Raising a lower bound a few operators at a time: 6 electrons in 5 orbitals of the molecule C1=CS[SiH2]1 with its C2–S bond stretched to 2.00 Å

The molecule C₂H₄SSi (SMILES C1=CS[SiH2]1, with its heavy atoms numbered from the left), with its C2–S bond stretched from 1.76 to 2.00 Å. Bond lengths in Å: C1–Si 1.89. We keep 6 electrons in 5 localized RHF/6-31G orbitals, and freeze the other 40. Filled in the mean field: 1 = σ(C1–Si), 2 = σ(C2–S), 3 = p(S). Empty: 4 = σ*(C2–S), 5 = σ*(C1–Si).

Let a_p and b_p remove an up and a down electron from orbital p, and E_pq = a_p†a_q + b_p†b_q. Then H = Σ h_pq E_pq + ½ Σ (pq|rs) (E_pq E_rs − δ_qr E_ps) is defined by these rounded integrals, with h_pq = h_qp and (pq|rs) = (qp|rs) = (rs|pq). Any others are set to zero. That can drop small repulsion integrals, apart from their mean field, which we add to h. With that and the rounding, this H is only a model of the active space. Energies are in millihartree.
h11 = −2135, h22 = −2313, h33 = −1938, h44 = −1759, h55 = −1372, h12 = −63, h14 = 5, h15 = −91, h24 = 41, h25 = −5, h45 = −52
(11|11) = 588, (11|22) = 255, (11|33) = 206, (11|44) = 255, (11|55) = 473, (22|22) = 519, (22|33) = 363, (22|44) = 481, (22|55) = 237, (33|33) = 455, (33|44) = 346, (33|55) = 207, (44|44) = 490, (44|55) = 238, (55|55) = 429
(12|12) = 2, (14|14) = 4, (15|15) = 109, (23|23) = 21, (24|24) = 135, (34|34) = 15, (45|45) = 3
(11|12) = −5, (11|14) = −28, (11|15) = 83, (11|24) = 33, (11|45) = −19, (22|12) = 3, (22|14) = 10, (22|15) = 13, (22|24) = 33, (22|25) = 5, (22|45) = −5, (33|12) = −3, (33|14) = 6, (33|15) = −9, (33|24) = −78, (33|45) = −3, (44|12) = 5, (44|14) = 11, (44|15) = 21, (44|24) = 59, (44|25) = 5, (44|45) = −4, (55|12) = −3, (55|14) = −20, (55|15) = 49, (55|24) = 19, (55|45) = −13
(12|24) = 7, (14|15) = −8, (14|24) = 2, (14|45) = 2, (15|24) = 21, (15|45) = −11, (23|34) = −16

E₀ is the lowest energy of this finite-basis H for N↑ = 3 up and N↓ = 3 down electrons. Write u_p = a_p†a_p and d_p = b_p†b_p for the occupations. ⟨H⟩ is linear in the moments, the expectation values of normal-ordered products, which make up the reduced density matrices (RDMs). As H is real, we can take the state to be real, so that a product and its adjoint have the same moment. We also average every state over exchanging up and down, so that ⟨d1⟩ = ⟨u1⟩ and so on. Minimizing ⟨H⟩ over all values of the moments that meet a chosen set of necessary conditions is a semidefinite program, and gives a lower bound (the variational 2-RDM method, or bootstrap).

The N-representability conditions that we impose are:
- Sum rules: ⟨(N↑ − 3)X⟩ = ⟨(N↓ − 3)X⟩ = 0, where X is 1, a_p†a_q or b_p†b_q.
- Box bounds: a product of occupations has a moment between 0 and 1, and any other moment is within ±0.5.
- ⟨A†A⟩ ≥ 0 for each single operator A that is a product of one or two creators or annihilators.
- The square O†O has ⟨O†O⟩ ≥ 0 for every real combination O of the operators in a chosen basis, so that their moment matrix ⟨A†B⟩ is positive semidefinite. It has a block for each way of changing N↑ and N↓, up to exchanging them: a†a (with b†b and 1), a†b, aa, ba, a†a†, a†b†, a and a†. Complete blocks give the P (pair), Q (hole pair) and G (particle–hole) conditions.

This H is small enough to diagonalize, so we do that first. To make a trial state, we take the main kets of the exact lowest state, and optimize and round their amplitudes. This trial state, which we don't normalize, gives an upper bound. In its kets, pq creates the singlet pair a_p†b_q† + a_q†b_p†, and pp creates a_p†b_p†.
ψ = 500|11 22 33⟩ − 66|11 33 44⟩ − 41|22 33 55⟩ − 7|11 22 44⟩ − 6|15 24 33⟩ + 6|33 44 55⟩ − 5|11 33 45⟩ + 4|11 24 33⟩ − 4|14 22 33⟩ − 3|12 33 44⟩ − 3|15 22 33⟩
Its energy is U ≈ −7987.996, and its correlation energy, counted from its first ket, is 28. The orbitals hold 1.99, 1.96, 2.00, 0.04 and 0.01 electrons. By the gap we mean U minus the lower bound, and by a gain or loss a rise or fall of the lower bound. We also solve with complete blocks beforehand, and use that bound and E₀ to judge our progress and decide when to stop.

We start from the 109 operators that come nearest to annihilating ψ, and add 3 by a quick search that, after each solve, takes the candidate with the highest estimated gain per operator. That gives this basis:
Block a†a: all but the constant, u1, u2, u3, a4†a1, a4†a2, a4†a3, a5†a2, a5†a3, d1, d2, d3, b4†b1, b4†b2, b4†b3, b5†b1, b5†b2 and b5†b3
Block a†b: all but a4†b1, a4†b2, a4†b3, a5†b1, a5†b2 and a5†b3
Block aa: all but a2a1, a3a1 and a3a2
Block ba: all but b1a1, b2a1, b3a1, b1a2, b3a2, b1a3, b2a3 and b3a3
Block a†a†: all but a4†a5†
Block a†b†: all but a4†b5†, a5†b4† and a5†b5†
Block a: a4, a5
Block a†: a1†, a2†, a3†
The bound is then −8003.45.

At each step we look for single operators or small groups that would rule out the current minimizer, and shortlist them, mainly by cheap estimates that use ψ. We try each candidate by solving again, and keep the one that raises the bound most per operator. Those that we show or work through are picked afterwards: the winner, and a sample that favours large gains and violations. Choices are made before rounding, and ties or very near ties are broken arbitrarily. Gains, losses and computed bounds follow from the rounded gaps, so a very small gain or loss shows as zero. Moments, matrix entries, weights and other diagnostics are each rounded from unrounded values, so they can disagree in the last digits, or show as zero when small. Numbers are computed in floating point unless they are called proved. Proved bounds are rounded outwards, and the windows between them come from the printed numbers, as do percentages. By the minimizer we mean the optimal moments, taken near their analytic centre if they aren't unique.

The dual solution is a certificate: it writes ⟨H⟩ as the bound plus nonnegative terms, such as weighted squares. A term's slack is its value in ψ, so the slacks add up to the gap and show where the bound, or ψ, falls short. In a tight certificate, an operator's square can therefore have a large weight only if the operator nearly annihilates ψ. A certificate's split into squares isn't unique, so squares that we quote in different places can come from different splits. If a square averages to −v at the minimizer, forcing it up to zero should raise the bound by about kv²/2, where k is its stiffness. A new operator often gains more than that, since it allows other squares too. One extra solve gives the stiffness of every square: 1/k = gᵀ(∇²Φ)⁻¹g, where g is the gradient of that average with respect to the independent moments, and Φ = −μ Σ log det is the interior-point solver's barrier, summed over the blocks and scalar inequalities, at the central path's point with μ = gap/200.

Step 1. The gap is 15.45. We try 26 candidates, and show 9.
Slack in each block or other part of the certificate, leaving out any that rounds to zero: a†a 10.6, a†b 0.3, ba 1.4, a†a† 0.2, a†b† 3.0.
Terms with most slack, taking at most one from each block: the square of b1†b5 + 0.59 a2†a4 + 0.59 b2†b4 − 0.51 a1†a5 + … with weight 361 has 9.9.
(a) The minimizer has ⟨a1†b2†b4a5⟩ = −0.11 (−0.01 in ψ; coefficient 84 in ⟨H⟩, counting every term with this moment). For A = b1†b5, B = b2†b4, C = a4†a2 and D = a5†a1,
⟨A†A⟩ = ⟨u5⟩ − ⟨u1u5⟩ = 0.010
⟨A†B⟩ = −⟨a1†a4†a5a2⟩ = 0.008, ⟨B†B⟩ = ⟨u4⟩ − ⟨u2u4⟩ = 0.031
⟨A†C⟩ = ⟨a1†b2†b4a5⟩ = −0.113, ⟨B†C⟩ = ⟨a2†b2†b4a4⟩ = −0.171, ⟨C†C⟩ = ⟨u2⟩ − ⟨u2u4⟩ = 0.96
⟨A†D⟩ = ⟨a1†b1†b5a5⟩ = −0.09, ⟨B†D⟩ = ⟨a1†b2†b4a5⟩ = −0.11, ⟨C†D⟩ = −⟨a1†a4†a5a2⟩ = 0.01, ⟨D†D⟩ = ⟨u1⟩ − ⟨u1u5⟩ = 0.99
So O = A + B + 0.3C + 0.2D has ⟨O†O⟩ = −0.066, against 0.036 in ψ.
Adding a4†a2 would give the enlarged matrix the lowest eigenvalue −0.038, whose eigenvector's square has stiffness 5600, which suggests a gain of 4.0. It gains 5.85.
(b) The minimizer has ⟨a1†a2†a5a4⟩ = 0.086 (0.01 in ψ; coefficient −84 in ⟨H⟩), ⟨u1u2⟩ = 0.96 and ⟨u4u5⟩ = 0.0055. For O = a5a4 − 0.1 a2a1,
⟨O†O⟩ = ⟨u4u5⟩ + 0.01⟨u1u2⟩ − 0.2⟨a1†a2†a5a4⟩ = 0.0055 + 0.0096 − 0.0172 = −0.0021, against 0.0077 in ψ.
Adding a2a1 would give eigenvalue −0.0024 and stiffness 14000, so we expect 0.04. It gains 0.04.
(c) The minimizer has ⟨a1†b2†b4a5⟩ = −0.113 (−0.01 in ψ; coefficient 84 in ⟨H⟩), ⟨u1d4⟩ = 0.036 (0.018 in ψ), ⟨u2⟩ = 0.97, ⟨u4⟩ = 0.037 and ⟨u2d5⟩ = 0.01. For O = a1†b4 − 0.1 a5†b2,
⟨O†O⟩ = [⟨u4⟩ − ⟨u1d4⟩] + 0.01[⟨u2⟩ − ⟨u2d5⟩] + 0.2⟨a1†b2†b4a5⟩ = 0.0010 + 0.0096 − 0.0226 = −0.0120, against 0.0077 in ψ.
Adding a5†b2 would give eigenvalue −0.012 and stiffness 10000, so we expect 0.72. It gains 1.29.
Gains from other candidates: a4†a2 and b4†b2 → 10.49; b4†b2 → 4.40; b5†b1 → 1.35; b1a1 → 1.02; a4†a5† → 0.25; a5†b5† → 1.65.
We keep a4†a2, which moves an electron from σ(C2–S) to σ*(C2–S). To see why b2†b4 and a4†a2 go together, note that b2†b4|11 33 44⟩ = a4†a2|11 22 33⟩. These kets have amplitudes −66 and 500 in ψ, so they cancel in b2†b4 + 0.13 a4†a2. Its square averages to 0.00049 in ψ, against 0.018 for b2†b4 alone. The new certificate has a4†a2 in the square of b2†b4 + 0.6 b1†b5 + 0.57 a1†a5 + 0.21 a4†a2 + …, with weight 255, and its cross terms with a4†a2 supply 106 of the coefficient 270 of ⟨a2†b2†b4a4⟩ in ⟨H⟩.

Step 2. The gap is 9.60. We try 25 candidates, and show 9.
Slack by part: a†a 5.0, a†b 2.8, ba 0.3, a†a† 0.3, a†b† 1.2.
Terms with most slack: the square of b1†b5 − 0.15 b1†b4 + 0.15 a2†a4 + 0.14 a5†a1 + … with weight 720 has 2.9; the square of a4†b5 + 0.62 a2†b1 + 0.4 a2†b5 − 0.21 a4†b4 + … with weight 228 has 2.4.
(a) The minimizer has ⟨a1†a2†a5a4⟩ = 0.09 (0.01 in ψ; coefficient −84 in ⟨H⟩) and ⟨a1†b1†b5a5⟩ = −0.12 (−0.08 in ψ; coefficient 218 in ⟨H⟩). For A = b1†b5, B = a5†a1 and C = b4†b2,
⟨A†A⟩ = ⟨u5⟩ − ⟨u1u5⟩ = 0.0154
⟨A†B⟩ = ⟨a1†b1†b5a5⟩ = −0.121, ⟨B†B⟩ = ⟨u1⟩ − ⟨u1u5⟩ = 0.98
⟨A†C⟩ = −⟨a1†a2†a5a4⟩ = −0.093, ⟨B†C⟩ = ⟨a1†b4†b2a5⟩ = 0.01, ⟨C†C⟩ = ⟨u2⟩ − ⟨u2u4⟩ = 0.97
So O = A + 0.1B + 0.1C has ⟨O†O⟩ = −0.0077, against 0.0081 in ψ.
Adding b4†b2 would give eigenvalue −0.021 and stiffness 27000, so we expect 6.0. It gains 4.64.
(b) The minimizer has ⟨a1†a2†a5a4⟩ = 0.09 (0.01 in ψ; coefficient −84 in ⟨H⟩). For A = a1†a5, B = b2†b4, C = a4†a2 and D = b5†b1,
⟨A†A⟩ = ⟨u5⟩ − ⟨u1u5⟩ = 0.015
⟨A†B⟩ = ⟨a1†b4†b2a5⟩ = 0.011, ⟨B†B⟩ = ⟨u4⟩ − ⟨u2u4⟩ = 0.020
⟨A†C⟩ = −⟨a1†a2†a5a4⟩ = −0.093, ⟨B†C⟩ = ⟨a2†b2†b4a4⟩ = −0.136, ⟨C†C⟩ = ⟨u2⟩ − ⟨u2u4⟩ = 0.97
⟨A†D⟩ = ⟨a1†b1†b5a5⟩ = −0.121, ⟨B†D⟩ = −⟨a1†a2†a5a4⟩ = −0.093, ⟨C†D⟩ = ⟨a1†b4†b2a5⟩ = 0.01, ⟨D†D⟩ = ⟨u1⟩ − ⟨u1u5⟩ = 0.98
So O = A + B + 0.2C + 0.2D has ⟨O†O⟩ = −0.041, against 0.015 in ψ.
Adding b5†b1 would give eigenvalue −0.021 and stiffness 27000, so we expect 6.0. It gains 4.70.
Gains from other candidates: u3 → 0.05; d3 → 0.06; a2a1 → 0.15; b1a1 → 1.10; a4†a5† → 0.73; a4†b5† and a5†b4† → 0.29; a5†b5† → 2.59.
We keep b5†b1, which moves an electron from σ(C1–Si) to σ*(C1–Si). Note that a1†a5|22 33 55⟩ = b5†b1|11 22 33⟩. These kets have amplitudes −41 and 500 in ψ, so they cancel in a1†a5 + 0.082 b5†b1. Its square averages to 0.00032 in ψ, against 0.0070 for a1†a5 alone. The new certificate has b5†b1 in the square of a1†a5 + 0.37 b2†b4 + 0.33 b1†b5 + 0.12 b5†b1 + …, with weight 465, and its cross terms with b5†b1 supply 110 of the coefficient 218 of ⟨a1†b1†b5a5⟩ in ⟨H⟩.

Step 3. The gap is 4.90. We try 29 candidates, and show 9.
Slack by part: a†a 1.68, a†b 0.19, ba 0.80, a†a† 0.26, a†b† 1.97.
Terms with most slack: the square of a1†b1† + 0.32 a1†b5† + 0.32 a5†b1† + 0.15 a3†b3† + … with weight 213 has 1.4; the square of a1†a5 + 0.87 b1†b5 + 0.63 b2†b4 − 0.23 a2†a4 + … with weight 322 has 0.9.
The minimizer has ⟨u1d4⟩ = 0.028 (0.018 in ψ) and ⟨a4†a5⟩ = 0.005 (0.001 in ψ; coefficient −208 in ⟨H⟩). For A = a1†b4, B = a1†b5 and C = a5†b1,
⟨A†A⟩ = ⟨u4⟩ − ⟨u1d4⟩ = 0.0005
⟨A†B⟩ = ⟨a4†a5⟩ − ⟨d1a4†a5⟩ = 0.0011, ⟨B†B⟩ = ⟨u5⟩ − ⟨u1d5⟩ = 0.0127
⟨A†C⟩ = −⟨a1†b1†b5a4⟩ = −0.010, ⟨B†C⟩ = −⟨a1†b1†b5a5⟩ = 0.110, ⟨C†C⟩ = ⟨u1⟩ − ⟨u1d5⟩ = 0.98
So O = A − B + 0.1C has ⟨O†O⟩ = −0.0032, against 0.00061 in ψ.
Adding a5†b1 would give eigenvalue −0.0029 and stiffness 260, so we expect less than 0.01. It gains 0.12.
Other candidates:
add | lowest eigenvector of the enlarged matrix | eigenvalue −v | eigenvector's square in ψ | k | kv²/2 | gain
u1, d2 | 0.4 u5 − 0.4 d2 + 0.4 u1 + 0.4 d5 + … | −0.0089 | 0.0018 | 32000 | 1.3 | 2.53
u1, d3 | 0.5 d3 − 0.5 u1 − 0.4 u5 − 0.3 d5 + … | −0.010 | 0.0029 | 21000 | 1.1 | 1.78
d3 | 0.6 b1†b4 + 0.6 a1†a4 − 0.2 u5 + 0.06 d3 + … | −0.0032 | 0.0046 | 4100 | 0.02 | 0.08
b5†b2 | 0.7 a1†a5 + 0.5 a2†a5 + 0.3 b1†b4 − 0.021 b5†b2 + … | −0.00039 | 0.0019 | 22000 | <0.01 | 0.05
a4†b2 | 0.7 a2†b5 + 0.6 a2†b4 − 0.2 a1†b4 − 0.1 a4†b2 + … | −0.0023 | 0.00070 | 150 | <0.01 | 0.06
b1a1 | b5a5 + 0.1 b4a4 + 0.1 b1a1 − 0.08 b5a2 + … | −0.011 | 0.0011 | 24000 | 1.5 | 0.95
a4†a5† | 0.9 a1†a5† + 0.3 a1†a2† − 0.1 a2†a4† − 0.05 a4†a5† + … | −0.0025 | 0.0017 | 37000 | 0.12 | 0.28
a5†b5† | a1†b1† + 0.1 a5†b5† − 0.1 a1†b2† − 0.1 a2†b1† + … | −0.012 | 0.0012 | 36000 | 2.6 | 2.14
We keep a5†b5†, which puts a pair into σ*(C1–Si). Note that a1†b1†|22 33 55⟩ = a5†b5†|11 22 33⟩. These kets have amplitudes −41 and 500 in ψ, so they cancel in a1†b1† + 0.082 a5†b5†. Its square averages to 0.000005 in ψ, against 0.0067 for a1†b1† alone. The new certificate has a5†b5† in the square of a1†b1† + 0.17 a1†b5† + 0.17 a5†b1† + 0.09 a5†b5† + …, with weight 298, and its cross terms with a5†b5† supply 51 of the coefficient 218 of ⟨a1†b1†b5a5⟩ in ⟨H⟩.

Step 4. The gap is 2.757. We try 29 candidates, and show 10.
(a) The minimizer has ⟨a1†a4⟩ = −0.05 (−0.01 in ψ; coefficient 20 in ⟨H⟩) and ⟨u5⟩ = 0.0104 (0.0071 in ψ). For A = a1†a5† and B = a4†a5†,
⟨A†A⟩ = 1 − ⟨u1⟩ − ⟨u5⟩ + ⟨u1u5⟩ = 0.0001
⟨A†B⟩ = −⟨a1†a4⟩ + ⟨u5a1†a4⟩ = 0.050, ⟨B†B⟩ = 1 − ⟨u4⟩ − ⟨u5⟩ + ⟨u4u5⟩ = 0.97
So O = A − 0.05B has ⟨O†O⟩ = −0.0025, against 0.0018 in ψ.
Adding a4†a5† would give eigenvalue −0.0028 and stiffness 47000, so we expect 0.18. It gains 0.400.
(b) The minimizer has ⟨d1a1†a4⟩ = −0.05 (−0.01 in ψ; coefficient −112 in ⟨H⟩) and ⟨a1†a4⟩ = −0.05 (−0.01 in ψ; coefficient 20 in ⟨H⟩). For A = a1†b1, B = a4†b4 and C = a4†b1,
⟨A†A⟩ = ⟨u1⟩ − ⟨u1d1⟩ = 0.0012
⟨A†B⟩ = −⟨a1†b4†b1a4⟩ = −0.0005, ⟨B†B⟩ = ⟨u4⟩ − ⟨u4d4⟩ = 0.004
⟨A†C⟩ = −⟨d1a1†a4⟩ = 0.049, ⟨B†C⟩ = ⟨a1†a4⟩ − ⟨d4a1†a4⟩ = −0.049, ⟨C†C⟩ = ⟨u1⟩ − ⟨u1d4⟩ = 0.97
So O = A − 0.5B − 0.08C has ⟨O†O⟩ = −0.0029, against 0.0050 in ψ.
Adding a4†b1 would give eigenvalue −0.0036 and stiffness 19000, so we expect 0.12. It gains 0.283.
(c) The minimizer has ⟨u5d5⟩ = 0.0017 (0.007 in ψ), ⟨a1†b1†b5a5⟩ = −0.091 (−0.081 in ψ; coefficient 218 in ⟨H⟩) and ⟨u1d1⟩ = 0.99. For O = b5a5 + 0.1 b1a1,
⟨O†O⟩ = ⟨u5d5⟩ + 0.01⟨u1d1⟩ + 0.2⟨a1†b1†b5a5⟩ = 0.0017 + 0.0099 − 0.0182 = −0.0066, against 0.00032 in ψ.
Adding b1a1 would give eigenvalue −0.0075 and stiffness 49000, so we expect 1.4. It gains 0.988.
Gains from other candidates: u1 and u2 → 1.285; u1 and d2 → 1.361; u3 → 0.126; a5†a2 → 0.096; d1 and d2 → 1.290; b4†b2 → 0.172; b1a2 → 0.002.
We keep b1a1, which takes a pair from σ(C1–Si). Note that b5a5|22 33 55⟩ = b1a1|11 22 33⟩. These kets have amplitudes −41 and 500 in ψ, so they cancel in b5a5 + 0.082 b1a1. Its square averages to 0.000005 in ψ, against 0.0067 for b5a5 alone. The new certificate has b1a1 in the square of b5a5 + 0.17 b5a1 + 0.17 b1a5 + 0.09 b1a1 + …, with weight 282, and its cross terms with b1a1 supply 52 of the coefficient 218 of ⟨a1†b1†b5a5⟩ in ⟨H⟩.

Step 5. The gap is 1.769. We try 24 candidates, and show 10.
Slack by part: a†a 0.75, a†b 0.10, ba 0.28, a†a† 0.14, a†b† 0.50.
Terms with most slack: the square of b2†b4 + 0.55 a1†a5 + 0.49 b1†b5 + 0.16 a4†a2 + … with weight 438 has 0.38; the square of b5a1 + b1a5 + 0.9 b5a5 + 0.79 b4a2 + … with weight 28 has 0.20.
(a) The minimizer has ⟨a1†a4⟩ = −0.06 (−0.01 in ψ; coefficient 20 in ⟨H⟩) and ⟨u5⟩ = 0.0089 (0.0071 in ψ). For A = a1†a5† and B = a4†a5†,
⟨A†A⟩ = 1 − ⟨u1⟩ − ⟨u5⟩ + ⟨u1u5⟩ = 0.0002
⟨A†B⟩ = −⟨a1†a4⟩ + ⟨u5a1†a4⟩ = 0.056, ⟨B†B⟩ = 1 − ⟨u4⟩ − ⟨u5⟩ + ⟨u4u5⟩ = 0.97
So O = A − 0.06B has ⟨O†O⟩ = −0.0030, against 0.0027 in ψ.
Adding a4†a5† would give eigenvalue −0.0033 and stiffness 39000, so we expect 0.21. It gains 0.443.
(b) The minimizer has ⟨a1†a4⟩ = −0.06 (−0.01 in ψ; coefficient 20 in ⟨H⟩) and ⟨u5⟩ = 0.0089 (0.0071 in ψ). For A = a1†b5† and B = a4†b5†,
⟨A†A⟩ = 1 − ⟨u1⟩ − ⟨u5⟩ + ⟨u1d5⟩ = 0.0003
⟨A†B⟩ = −⟨a1†a4⟩ + ⟨d5a1†a4⟩ = 0.056, ⟨B†B⟩ = 1 − ⟨u4⟩ − ⟨u5⟩ + ⟨u4d5⟩ = 0.97
So O = A − 0.06B has ⟨O†O⟩ = −0.0029, against 0.0030 in ψ.
Adding a4†b5† would give eigenvalue −0.0039 and stiffness 12000, so we expect 0.091. It gains 0.584.
Gains from other candidates: u2 → 0.130; a5†a2 → 0.102; d2 → 0.130; b4†b1 → 0.146; a4†b1 → 0.189; a2a1 → 0.135; b3a3 → 0.113; a5†b4† → 0.584.
We keep a4†b5†, which puts a pair into σ*(C2–S) and σ*(C1–Si).

Step 6. The gap is 1.185. We try 29 candidates, and show 8.
Slack by part: a†a 0.41, a†b 0.03, ba 0.14, a†a† 0.15, a†b† 0.46.
Terms with most slack: the square of b2†b4 + 0.19 a1†a5 + 0.18 b1†b5 + 0.14 a4†a2 + … with weight 625 has 0.24; the square of a4†b2† + 0.97 a2†b4† + 0.29 a1†b5† + 0.27 a3†b3† + … with weight 135 has 0.21; the square of a2†a4† + 0.63 a1†a5† + 0.18 a2†a5† + 0.14 a1†a4† + … with weight 625 has 0.10.
add | eigenvector | −v | in ψ | k | kv²/2 | gain
u1, u2 | 0.5 u2 − 0.5 u1 + 0.4 a1†a5 + 0.3 d4 + … | −0.0011 | 0.00046 | 120000 | 0.073 | 0.312
a5†a2 | 0.9 b2†b4 + 0.2 a1†a5 − 0.2 a1†a4 + 0.018 a5†a2 + … | −0.00020 | 0.00036 | 870000 | 0.017 | 0.059
d1 | 0.6 a1†a5 + 0.6 b1†b5 − 0.5 b2†b4 + 0.03 d1 + … | −0.00071 | 0.00055 | 220000 | 0.055 | 0.114
d1, d2 | 0.5 d2 − 0.5 d1 + 0.4 b1†b5 + 0.3 u4 + … | −0.0011 | 0.00048 | 120000 | 0.073 | 0.318
a4†b1 | 0.6 a1†b1 + 0.6 a1†b4 − 0.4 a4†b4 − 0.014 a4†b1 + … | −0.00015 | 0.00080 | 78000 | 0.001 | 0.003
a5†b1 | 0.6 a1†b5 − 0.4 a1†b4 − 0.4 a2†b2 − 0.06 a5†b1 + … | −0.00090 | 0.00058 | 12000 | 0.005 | 0.011
b3a3 | b4a4 + 0.1 b2a2 + 0.05 b4a1 + 0.03 b3a3 + … | −0.00062 | 0.00033 | 400000 | 0.077 | 0.084
a5†b4† | 0.7 a2†b2† − 0.4 a1†b5† − 0.4 a5†b1† + 0.017 a5†b4† + … | −0.00010 | 0.00040 | 1100000 | 0.006 | 0.005
We keep d1 and d2. Note that d2|11 22 33⟩ = d1|11 22 33⟩. So this ket of ψ is annihilated by d2 − d1. Its square averages to 0.024 in ψ, against 1.0 for d2 alone. The new certificate has d1 in the square of d5 − 0.97 d2 + 0.97 d1 − 0.23 b1†b5 + …, with weight 158, and its cross terms with d1 supply −69 of the coefficient −364 of ⟨a1†a5⟩ in ⟨H⟩.

Step 7. The gap is 0.867. We try 22 candidates, and show 10.
Slack by part: a†a 0.44, a†b 0.02, ba 0.04, a†a† 0.07, a†b† 0.30.
Terms with most slack: the square of b2†b4 − 0.34 d5 + 0.3 b1†b5 − 0.29 d1 + … with weight 596 has 0.26; the square of a2†b4† + a4†b2† − 0.47 a1†b1† − 0.43 a3†b3† + … with weight 101 has 0.14.
The off-diagonal moments that lower the minimizer's energy most, relative to ψ, are ⟨a1†a2†a5a4⟩ = 0.018 (0.012 in ψ; coefficient −84 in ⟨H⟩), ⟨a1†b1†b5a5⟩ = −0.0831 (−0.0815 in ψ; coefficient 218 in ⟨H⟩), ⟨d1a1†a5⟩ = −0.0070 (−0.0060 in ψ; coefficient 332 in ⟨H⟩) and ⟨a3†b3†b4a4⟩ = −0.024 (−0.014 in ψ; coefficient 30 in ⟨H⟩).
add | eigenvector | −v | in ψ | k | kv²/2 | gain
a4†a1 | 0.6 b1†b5 − 0.4 b1†b4 + 0.4 b2†b4 − 0.022 a4†a1 + … | −0.00024 | 0.00053 | 140000 | 0.004 | 0.028
a5†a2 | 0.6 a1†a4 + 0.6 b1†b4 − 0.4 b2†b4 − 0.03 a5†a2 + … | −0.00067 | 0.0011 | 16000 | 0.004 | 0.064
b4†b2 | 0.7 a2†a4 + 0.7 b2†b4 + 0.2 b1†b5 + 0.09 b4†b2 + … | −0.0011 | 0.00028 | 330000 | 0.20 | 0.228
b4†b3 | 0.9 a3†a4 − 0.4 a3†a5 − 0.2 a3†a1 + 0.021 b4†b3 + … | −0.00018 | 0.00010 | 390000 | 0.006 | 0.017
b5†b2 | 0.7 b1†b4 + 0.6 a1†a4 − 0.2 a1†a2 − 0.03 b5†b2 + … | −0.00054 | 0.0013 | 12000 | 0.002 | 0.006
a4†b1 | 0.8 a1†b1 − 0.6 a4†b4 + 0.2 a1†b4 − 0.022 a4†b1 + … | −0.00040 | 0.00062 | 53000 | 0.004 | 0.008
a4†b2 | 0.7 a2†b4 + 0.5 a1†b1 − 0.4 a5†b5 − 0.1 a4†b2 + … | −0.0016 | 0.00029 | 12000 | 0.015 | 0.011
b1a2 | 0.6 b4a4 − 0.4 b4a2 + 0.3 b1a5 − 0.019 b1a2 + … | −0.00020 | 0.00056 | 120000 | 0.002 | 0.011
b3a3 | b4a4 + 0.1 b2a2 + 0.03 b5a4 + 0.023 b3a3 + … | −0.00054 | 0.00025 | 430000 | 0.063 | 0.037
a4†a5† | a1†a5† + 0.1 a1†a2† + 0.07 a2†a5† − 0.017 a4†a5† + … | −0.00022 | 0.000089 | 860000 | 0.021 | 0.046
We keep b4†b2, which moves an electron from σ(C2–S) to σ*(C2–S). The new certificate has b4†b2 in the square of a2†a4 + 0.77 b2†b4 + 0.7 b1†b5 + 0.14 b4†b2 + …, with weight 242, and its cross terms with b4†b2 supply 70 of the coefficient 270 of ⟨a2†b2†b4a4⟩ in ⟨H⟩.

Step 8. The gap is 0.639. We try 25 candidates, and show 6.
Off the diagonal, the energy is lowered most by ⟨a1†b1†b5a5⟩ = −0.0833 (−0.0815 in ψ; coefficient 218 in ⟨H⟩), ⟨a1†a2†a5a4⟩ = 0.016 (0.012 in ψ; coefficient −84 in ⟨H⟩), ⟨d2a1†a4⟩ = −0.016 (−0.008 in ψ; coefficient 40 in ⟨H⟩) and ⟨d1a1†a5⟩ = −0.0069 (−0.0060 in ψ; coefficient 332 in ⟨H⟩).
add | eigenvector | −v | in ψ | k | kv²/2 | gain
d3 | 0.5 a1†a5 + 0.4 d1 + 0.4 b1†b5 − 0.3 d3 + … | −0.00017 | 0.000092 | 1500000 | 0.022 | 0.062
b4†b1 | 0.4 d4 − 0.4 b2†b5 + 0.3 d2 + 0.03 b4†b1 + … | −0.00057 | 0.00066 | 47000 | 0.008 | 0.082
b4†b3 | 0.8 a3†a4 − 0.4 a3†a5 − 0.2 a3†a1 + 0.02 b4†b3 + … | −0.00015 | 0.000076 | 530000 | 0.006 | 0.013
a4†b2 | 0.7 a2†b4 − 0.5 a5†b5 + 0.4 a1†b1 − 0.1 a4†b2 + … | −0.0016 | 0.00034 | 10000 | 0.013 | 0.008
a5†b1 | 0.8 a1†b5 − 0.4 a2†b2 + 0.4 a4†b4 − 0.06 a5†b1 + … | −0.0010 | 0.00037 | 9100 | 0.005 | 0.007
b3a3 | b4a4 + 0.1 b2a2 + 0.1 b5a1 + 0.021 b3a3 + … | −0.00044 | 0.00030 | 270000 | 0.026 | 0.022
We keep b4†b1, which moves an electron from σ(C1–Si) to σ*(C2–S).

With 9 operators added, the bound is −7988.553 and the gap is 0.557. We stop here, because little is left to gain in this way.

To judge what completing one block would gain, we can add up kv²/2 over the negative eigenvectors that it would have at the last minimizer:
block | lowest eigenvalue | Σ kv²/2 | gain
a†a | −0.00081 | 0.040 | 0.209
a†b | −0.0035 | 0.011 | 0.043
aa | 0.0001 | 0 | 0.000
ba | −0.00048 | 0.018 | 0.032
a†a† | −0.000053 | 0.010 | 0.016
a†b† | −0.000065 | 0.004 | 0.005
Completing every block, which gives all of P, Q and G, would leave a gap of 0.270. Adding the T1 and T2 conditions as well, ⟨O†O + OO†⟩ ≥ 0 for every cubic O, would leave 0.101.

To see which of the first 7 choices still matter, we take each out of the final basis in turn:
operators | gain when added | loss if removed now
a4†a2 | 5.85 | 0.229
b5†b1 | 4.70 | 0.242
a5†b5† | 2.14 | 1.118
b1a1 | 0.988 | 0.073
a4†b5† | 0.584 | 0.135
d1, d2 | 0.318 | 0.485
b4†b2 | 0.228 | 0.241

The sum-of-squares certificate for the conditions that we chose, rounded to rational numbers and verified in exact arithmetic, proves E₀ ≥ −7988.554. These are some of its main squares:
weight | operator | slack
624 | a2†a4 + 0.33 b2†b4 + 0.13 b4†b2 + 0.07 a1†a4 + … | 0.11
598 | a1†a5 + 0.5 b1†b5 − 0.2 a1†a4 + 0.11 b2†b4 + … | 0.06
357 | a1†b1† + 0.38 a1†b5† + 0.08 a5†b5† − 0.06 a5†b1† + … | 0.04
249 | a2†b2† − 0.7 a1†b5† + 0.69 a5†b1† + 0.13 a4†b4† + … | 0.01
192 | d5 + 0.99 d1 − 0.99 d2 − 0.63 d4 + … | 0.13
161 | b5a5 + 0.2 b5a1 + 0.2 b1a5 + 0.09 b1a1 + … | 0.01
Since a2†a4 puts an electron into the nearly full σ(C2–S), it nearly annihilates ψ, and its square averages to only 0.018 there.

With the trial state, we have proved −7988.554 ≤ E₀ ≤ −7987.996, a window of 0.558, or 2.0% of ψ's correlation energy. Our earlier diagonalization gave E₀ ≈ −7988.097, so the lower bound is off by 0.457 and the upper by 0.101.